3 to 21 fermions held together by a Gaussian well in two dimensions

N identical fermions move in the two-dimensional continuum at zero total momentum, with H = Σpᵢ²/2m + Σv(rᵢⱼ) over all pairs and v(r) = −20 exp(−r²). Units are ħ = m = 1. All have the same spin. Bound the bottom E of the spectrum for N = 3, 5, 7 and 21.

Bounds are rounded outwards (lower ones down, upper ones up), with each boson energy in the summary rounded up. Gaps come from the printed numbers.

Pairs. At zero total momentum H is the sum over pairs of ap² + v with a = 2/N (Hall–Post), so an even pair is above that operator's lowest even level, and an odd pair above its lowest odd one (0 if there is none). Here every pair is odd.
Stars. H is also half the sum, over each choice of a central particle, of the others moving independently around it in ap² + v with a = 1/(N − 1) (Lévy-Leblond). They must fill its levels by Pauli's rule. Let Fₙ be the sum of the lowest n states; labels such as 1p count the levels within a partial wave. A spin state with n particles then contributes [(N − n)Fₙ + nFₙ₋₁]/2.
Upper bounds come from determinants of oscillator orbitals, the lowest being exp(−r²/2s), filled in the order x, y, xx, xy, …. With Q quanta, their internal kinetic energy is (Q + (N − 1))/2s, and their potential energy is a sum of Talmi integrals Iₖ, the means of v in the densities r²ᵏ exp(−r²/2s). As v is concave in r², any tangent α + λr² lies above it, and that solvable problem bounds E from the same side (envelope theory).

N = 3. At a = 2/3 the even and odd levels are at least −13.38 and −7.53. So E ≥ 3 × (−7.53) ≥ −22.59. At a = 1/2 the lowest states are at or above −14.19 (1s) and −8.94 (1p ×2), so E ≥ 1.5 F₂ = 1.5 × (−23.13) ≥ −34.70. The determinant has Q = 2 and ⟨H⟩ = 2/s + 3I₁. At s = 0.129, I₀, I₁, … ≈ −15.8983, −12.6377, so ⟨H⟩ ≈ 15.504 − 37.913 and E ≤ −22.40. The tangent at r = 0.677 has α ≈ −18.443 and λ ≈ 12.647, so E ≤ 3α + 4√(6λ) ≤ −20.48.

N = 5. At a = 2/5 the even and odd levels are at least −14.76 and −9.95. So E ≥ 10 × (−9.95) ≥ −99.5. At a = 1/4 the lowest states are at or above −15.79 (1s), −11.84 (1p ×2) and −8.44 (2s), so E ≥ 2.5 F₄ = 2.5 × (−47.91) ≥ −119.8. The determinant has Q = 6 and ⟨H⟩ = 5/s + (79/8)I₁ − (19/4)I₂ + (39/8)I₃. At s = 0.101, I₀, I₁, … ≈ −16.6389, −13.8427, −11.5164, −9.58103, so ⟨H⟩ ≈ 49.505 − 128.701 and E ≤ −79.1. The tangent at r = 0.664 has α ≈ −18.54 and λ ≈ 12.87, so E ≤ 10α + 10√(10λ) ≤ −71.9.

N = 7. At a = 2/7 the even and odd levels are at least −15.51 and −11.33. So E ≥ 21 × (−11.33) ≥ −238.0. At a = 1/6 the lowest states are at or above −16.52 (1s), −13.22 (1p ×2), −10.27 (2s) and −10.10 (1d ×2), so E ≥ 3.5 F₆ = 3.5 × (−73.43) ≥ −257.1. The determinant has Q = 11 and ⟨H⟩ = 8.5/s + (173/8)I₁ − (39/2)I₂ + (207/8)I₃ − (53/4)I₄ + (25/4)I₅. At s = 0.0845, I₀, I₁, … ≈ −17.1086, −14.6353, −12.5195, −10.7096, −9.16131, −7.83688, so ⟨H⟩ ≈ 100.59 − 277.06 and E ≤ −176.4. The tangent at r = 0.646 has α ≈ −18.675 and λ ≈ 13.176, so E ≤ 21α + 17√(14λ) ≤ −161.2.

N = 21. At a = 2/21 the even and odd levels are at least −17.34 and −14.78. So E ≥ 210 × (−14.78) ≥ −3104. At a = 1/20 the lowest states are at or above −18.06 (1s), −16.16 (1p ×2), −14.36 (2s), −14.31 (1d ×2), −12.63 (2p ×2), −12.52 (1f ×2), −11.00 (3s), −10.94 (2d ×2), −10.79 (1g ×2), −9.43 (3p ×2), −9.32 (2f ×2) and −9.12 (1h ×2), so E ≥ 10.5 F₂₀ = 10.5 × (−244.74) ≥ −2570. The determinant has Q = 70 and ⟨H⟩ = 45/s + ⟨V⟩. At s = 0.0477, ⟨H⟩ ≈ 943.4 − 2889.8 and E ≤ −1946. The tangent at r = 0.613 has α ≈ −18.90 and λ ≈ 13.74, so E ≤ 210α + 90√(42λ) ≤ −1806.

Summary. The first bound puts every pair in the even level. The gap is between the best lower bound and the upper one, relative to the size of the lower bound.
N | no Pauli rule | parity | stars | upper bound | gap
3 | −40.14 | −22.59 | −34.70 | −22.40 | 0.84% (parity)
5 | −147.6 | −99.5 | −119.8 | −79.1 | 21% (parity)
7 | −325.8 | −238.0 | −257.1 | −176.4 | 26% (parity)
21 | −3642 | −3104 | −2570 | −1946 | 24% (stars)
Subtracting the energy of a Gaussian state of as many bosons proves that antisymmetry costs at least −22.59 + 40.09 = 17.50 for N = 3, −99.5 + 147.4 = 47.9 for N = 5, −238.0 + 325.6 = 87.6 for N = 7 and −2570 + 3640 = 1070 for N = 21.